Lattice gas on the Shastry–Sutherland lattice, with a hard core, V₆ and V₇

The infinite Shastry–Sutherland lattice has sites (1,−2), (−2,−1), (2,1), (−1,2), repeated with periods (6,0) and (0,6), with metric R² = x² + y². Each site has an occupation n = 0 or 1, and H = Σ V nᵢnⱼ, counting each pair once, with couplings labelled by symmetry class. No two particles may form a pair of class 1, 2, 3, 4 or 5.

class | R² | example | pairs per site
1 | 8 | (4,−1) to (2,1) | 1/2
2 | 10 | (2,1) to (−1,2) | 2
3 | 20 | (−2,−1) to (2,1) | 1
4 | 32 | (1,−2) to (5,2) | 1/2
5 | 34 | (1,−2) to (−4,1) | 2
6 | 36 | (−4,1) to (2,1) | 2
7 | 58 | (−5,−2) to (2,1) | 2

Bound the least energy per site E₀ at each density θ from 0 to close packing, for (V₆, V₇) = (10, 3), (5, −2) and (3, 2).

With spatial averages θ = ⟨n⟩ and P = ⟨nᵢnⱼ⟩, the energy per site is E = 2V₆P₆ + 2V₇P₇. An inequality that holds in every state of a small cluster can be averaged over all the cluster's symmetry images. That makes it a linear constraint on these moments in any configuration, periodic or not. Below, a, b, c, … are the values on a cluster's sites, in order, and brackets give the classes of their pairs. Coexisting domains of two structures attain the chord between their points (θ, E). Kanamori's method proves a chord to be E₀ by writing E minus the chord as a sum of nonnegative terms.

For (10, 3), E = 20P₆ + 6P₇. A search of periodic cells suggests these structures, with moments (θ, P₆, P₇):
I: the empty lattice; (0, 0, 0); E = 0
II: particles only where x − y ≡ 5 mod 12 (8-site cell); (1/8, 0, 0); E = 0
III: particles only where 4x + y ≡ 0, 10 mod 15 (20-site cell); (3/20, 0, 1/20); E = 3/10
IV: particles only where y ≡ 1, 8 mod 15 (20-site cell); (1/5, 1/10, 1/10); E = 13/5
V: particles only where x + y ≡ 1 mod 3 (4-site cell); (1/4, 1/4, 0); E = 5

Chord I–II is exact, as E = 20P₆ + 6P₇ ≥ 0.
On the 10-site cluster a (1,−2), b (−2,−1), c (−4,1), d (2,1), e (−1,2), f (5,2), g (1,4), k (−2,5), l (4,5), m (2,7), add these lines, whose means follow the arrows:
  −2(a + b + d + e + f + g + k + l) → −16θ
  2(ag + bk + ef + kl) + cd + dm → 10P₆
  2(ak + al + bf + fk) → 8P₇
  2bl − 2cm → 0, in a further class 9, with R² = 72
Over 31 allowed states the least sum is −2, so L₁ = 1 − 8θ + 5P₆ + 4P₇ ≥ 0.
Chord II–III is exact, as E − (12θ − 3/2) = (3/2)L₁ + (25/2)P₆ ≥ 0.
On the 7-site cluster a (1,−2), b (−2,−1), c (4,−1), d (2,1), e (−1,2), f (5,2), g (1,4) [ab, ac, ad, ae, af, bd, be, bg, cd, ce, cf, cg, de, df, dg, eg, fg excluded; ag, bc, ef in class 6; bf in 7], the integer N = a+b+c+d+e+f+g has ⟨N⟩ = 7θ and ⟨N²⟩ = 7θ + 6P₆ + 2P₇, so (N−1)(N−2) ≥ 0 gives L₂ = 1 − 7θ + 3P₆ + P₇ ≥ 0.
On the sites of L₁, add:
  −(c + d + e + g + k + m) → −6θ
  bk + cd + dm + kl → 4P₆
  −(al + bf) → −2P₇
  cm − bl → 0, in class 9
Over 31 allowed states the least sum is −1, so L₃ = 1 − 6θ + 4P₆ − 2P₇ ≥ 0.
Chord III–IV is exact, as E − (46θ − 33/5) = (32/5)L₂ + (1/5)L₃ ≥ 0.
On (1,−2), (2,1), (8,1) [ab excluded; bc in 6; ac in 7], (a+b−c)(a+b−c−1) ≥ 0 gives L₄ = θ − P₆ − P₇ ≥ 0.
Chord IV–V is exact, as E − (48θ − 7) = 7L₂ + L₄ ≥ 0.
Also 1/4 − θ = (1/4)L₂ + (3/4)L₄ + (1/2)P₇, so V is close-packed.

So at chemical potential μ the ground state has θ = 1/8 for 0 < μ < 12, θ = 3/20 for 12 < μ < 46 and θ = 1/5 for 46 < μ < 48. A linear program at fixed θ also bounds E₀, starting from the range that the one-site moment leaves each term alone (Fréchet's inequalities). The table gives its bound at the θ of II, III, IV and V as larger clusters are admitted, and the worst gap there, relative to |E| = 5 of V.

θ | 1/8 | 3/20 | 1/5 | 1/4 | gap
each term alone (Fréchet) | 0 | 0 | 0 | 0 | 100%
plus L on ≤ 3 sites | 0 | 0 | 0 | 0 | 100%
plus L on ≤ 7 sites | 0 | 3/10 | 13/5 | 5 | 0
plus L on ≤ 10 sites | 0 | 3/10 | 13/5 | 5 | 0

For (5, −2), E = 10P₆ − 4P₇. The candidates are:
I: θ = 0, E = 0
VI: particles only at (−7,−10), (4,−7), (−5,−2), (2,1), (10,5), (−1,8), (8,13), (1,16), with periods (18,0), (0,30) (60-site cell); (2/15, 0, 1/15); E = −4/15
III: θ = 3/20, E = −1/5
IV: θ = 1/5, E = 3/5
V: θ = 1/4, E = 5/2

On (1,−2), (5,2), (−2,5) [ab excluded; ac, bc in 7], (a+b−c)(a+b−c−1) ≥ 0 gives L₅ = θ − 2P₇ ≥ 0.
Chord I–VI is exact, as E + 2θ = 2L₅ + 10P₆ ≥ 0.
On a (2,−5), b (−1,−4), c (5,−4), d (1,−2), e (7,−2), f (−2,−1), g (4,−1), k (−4,1), l (2,1), m (8,1), o (−1,2), p (5,2), r (1,4), s (4,5), add:
  3s + a + m − (b + k + p) − 2c − 3(d + g + l + o + r) → −15θ
  4(dr + op) + 3(bo + cp + de) + kl − al → 17P₆
  −(ao + cf + dm + mr) − 2fp − 3(ap + ds + es) → −15P₇
  br + gk − 2be → 0, in a further class 8, with R² = 68
  2(co + er) − am − 3fs → 0, in class 9
  ak − bp → 0, in a further class 9′, with R² = 72
  2cr − 2ks → 0, in a further class 10, with R² = 80
Over 91 allowed states the least sum is −3, so L₆ = 3 − 15θ + 17P₆ − 15P₇ ≥ 0.
Chord VI–III is exact, as E − (4θ − 4/5) = (4/15)L₆ + (82/15)P₆ ≥ 0.
Chord III–IV is exact, as E − (16θ − 13/5) = (2/5)L₂ + (11/5)L₃ ≥ 0.
Chord IV–V is exact, as E − (38θ − 7) = 7L₂ + 11L₄ ≥ 0.
So θ = 2/15 for −2 < μ < 4, θ = 3/20 for 4 < μ < 16 and θ = 1/5 for 16 < μ < 38. At θ = 1/4 the linear program's bound, with Fréchet's inequalities always kept, drops from 5/2 to 17/13 without L₂ and 19/12 without L₄. No other single L matters there.

For (3, 2), E = 6P₆ + 4P₇. The candidates are:
I: θ = 0, E = 0
II: θ = 1/8, E = 0
III: θ = 3/20, E = 1/5
V: θ = 1/4, E = 3/2

Chord I–II is exact, as E = 6P₆ + 4P₇ ≥ 0.
Chord II–III is exact, as E − (8θ − 1) = L₁ + P₆ ≥ 0.
On a (2,−5), b (5,−4), c (1,−2), d (7,−2), e (−2,−1), f (4,−1), g (2,1), k (8,1), l (−1,2), m (5,2), o (1,4), p (4,5), add:
  −(a + b + d + e + k + l + o + p) − 2(c + f + g + m) → −16θ
  ag + bm + cd + co + ef + fp + gk + lm → 8P₆
  al + am + be + ck + cp + dp + em + ko → 8P₇
Over 53 allowed states the least sum is −2, so L₇ = 1 − 8θ + 4P₆ + 4P₇ ≥ 0.
Chord III–V is exact, as E − (13θ − 7/4) = L₂ + (3/4)L₇ ≥ 0.
So θ = 1/8 for 0 < μ < 8 and θ = 3/20 for 8 < μ < 13. At θ = 1/4 the linear program's bound drops from 3/2 to 4/3 without L₂. No other single L matters there.

The searches whose results were kept took 0.3 s, with candidate clusters and inequalities already listed.